Young-diagram inequalities for an SU(4) strip with four sites, one square and two hexagons per cell

For each n ∈ ℤ, the sites aₙ, bₙ, cₙ and dₙ have four states (colours), P swaps two sites, and

H = Σₙ [P(aₙ, bₙ) + P(bₙ, cₙ) + P(aₙ, dₙ) + P(dₙ, cₙ₊₁) + P(bₙ, aₙ₊₁) + P(cₙ, bₙ₊₁)].

Bound the ground-state energy per cell, e, in exact rationals.

Bounds are rounded outwards (lower ones down, upper ones up), but values after ≈ are rounded to the nearest. The gap and percentages come from the printed bounds.

Averaged over n, let x = ⟨P(aₙ, bₙ) + P(bₙ, cₙ)⟩/2, y = ⟨P(aₙ, dₙ) + P(dₙ, cₙ₊₁)⟩/2 and z = ⟨P(bₙ, aₙ₊₁) + P(cₙ, bₙ₊₁)⟩/2, so that e = 2x + 2y + 2z. A block here is two groups of sites, with one coupling inside each and one between them. The sum P(A) of all swaps in a group equals Σ(column − row) over the boxes of its Young diagram, which has at most four rows and is written by row lengths. The swaps across are P(A; B) = P(A ∪ B) − P(A) − P(B), and α⊗β → γ gives the diagrams of A, B and A ∪ B. A block's lowest level, averaged over its images under the lattice's symmetries, is a linear inequality on the means, and a linear program combines these.

Single bonds give x ≥ −1, y ≥ −1 and z ≥ −1, so e ≥ −2 − 2 − 2 = −6. Such blocks of three or four gain nothing in x, y and z alone.

Blocks of five sites:
- P(c₁, a₂, c₂, a₃; b₂) is least for [211]⊗[1] → [2111], at −5 + 2 = −3, so x + z ≥ −3/2 (the last optimum had −2).
Then e = 2(x + z) + 2y ≥ −3 − 2 = −5. An optimal point is x = −1, y = −1, z = −1/2. Such blocks of six gain nothing in x, y and z alone.

Bring in the uncoupled p = ⟨P(bₙ, dₙ) + P(dₙ, bₙ₊₁)⟩/2, q = ⟨P(bₙ, bₙ₊₁)⟩ and r = ⟨P(bₙ, dₙ₊₁) + P(dₙ, bₙ₊₂)⟩/2, which must cancel in the end:
- 2P(b₁, d₁; a₁) − P(b₁, d₁) is least for [11]⊗[1] → [111], at 2(−3 + 1) − (−1) = −3, tied with [2]⊗[1] → [21], so 2x + 2y − p ≥ −3.
- 2P(c₁, a₂, d₂; b₁, b₂) − P(b₁, b₂) is least for [111]⊗[2] → [2111], at 2(−5 + 3 − 1) − 1 = −7, tied with [21]⊗[11] → [2111] and [21]⊗[2] → [221], so 4x + 4z + 2p − q + 2r ≥ −7.
- P(c₁, d₁, a₂, b₂, d₂; b₁) is least for [221]⊗[1] → [2211], at −5 + 2 = −3, tied with [311]⊗[1] → [3111], so x + z + p + q + r ≥ −3.
- 2P(b₁, d₂; a₂) − P(b₁, d₂) is least for [11]⊗[1] → [111], at 2(−3 + 1) − (−1) = −3, tied with [2]⊗[1] → [21], so 2y + 2z − r ≥ −3.
Then e = (1/2)(2x + 2y − p) + (1/6)(x + z) + (1/6)(4x + 4z + 2p − q + 2r) + (1/6)(x + z + p + q + r) + (1/2)(2y + 2z − r) ≥ −3/2 − 1/4 − 7/6 − 1/2 − 3/2 = −59/12 ≈ −4.9167. An optimal point is x = −13/24, y = −23/24, z = −23/24, p = 0, q = −2/3, r = −5/6.

All two-group blocks of up to six among seven consecutive sites (ordered a₁, b₁, c₁, d₁, a₂, …), with 15 unknowns, give e ≥ −4.8178 from 14 inequalities, a separate certificate that is not printed. The uncoupled p, q and r were picked with hindsight, by trying subsets of the means in this program's certificate.

From above, take products of antisymmetrized blocks. A swap is −1 inside one, and between blocks its mean is the chance of equal colours. Periods of 1, 2 and 3 cells were searched.
- Single sites, repeated every cell: give colour 1 to a₁, c₁ and colour 2 to b₁, d₁. Then x = 0, y = 0 and z = 0, so e ≤ 0.
- Pairs, repeated every three cells: antisymmetrize a₁d₁ in colours {1, 2}, b₁a₂ in colours {3, 4}, c₁b₂ in colours {1, 2}, c₂b₃ in colours {3, 4}, d₂c₃ in colours {1, 2} and a₃d₃ in colours {3, 4}. Then x = (5×0 + 1/2)/6 = 1/12, y = (−3×1 + 3×0)/6 = −1/2 and z = (−3×1 + 3×0)/6 = −1/2, so e ≤ −11/6 ≈ −1.8333.
- Up to four sites, repeated every three cells: antisymmetrize a₁d₁c₂ in colours {1, 2, 3}, b₁c₁a₂b₂ in a singlet, d₂c₃ in colours {1, 2} and a₃b₃d₃ in colours {1, 3, 4}. Then x = (2×1/4 − 3×1 + 1/6)/6 = −7/18, y = (−4×1 + 2×1/4)/6 = −7/12 and z = (−2×1 + 2×1/4 + 2×2/9)/6 = −19/108, so e ≤ −62/27 ≈ −2.2963.

Numerically, weighted clusters of 8 sites certify e ≥ −4.330 (0.5 s for the best cluster tried), and a matrix-product state of bond dimension 32 certifies e ≤ −3.152 (15 s). The gap between the rational bounds −4.8178 (from all two-group blocks) and −62/27 is 2.52, about 54% of the best upper bound's depth below the infinite-temperature energy of 1.5.

The matrix-product state has x = −0.646, y = −0.637, z = −0.293, p = 0.050, q = −0.023 and r = 0.172 (uncertified).

With coupling J on the z bonds, e = 2x + 2y + 2Jz. Leaving out the uncoupled pairs, the inequalities above give:

J | optimal x, y, z | e ≥
0 to 1 | −1, −1, −1/2 | −4 − J
1 to 4 | −1/2, −1, −1 | −3 − 2J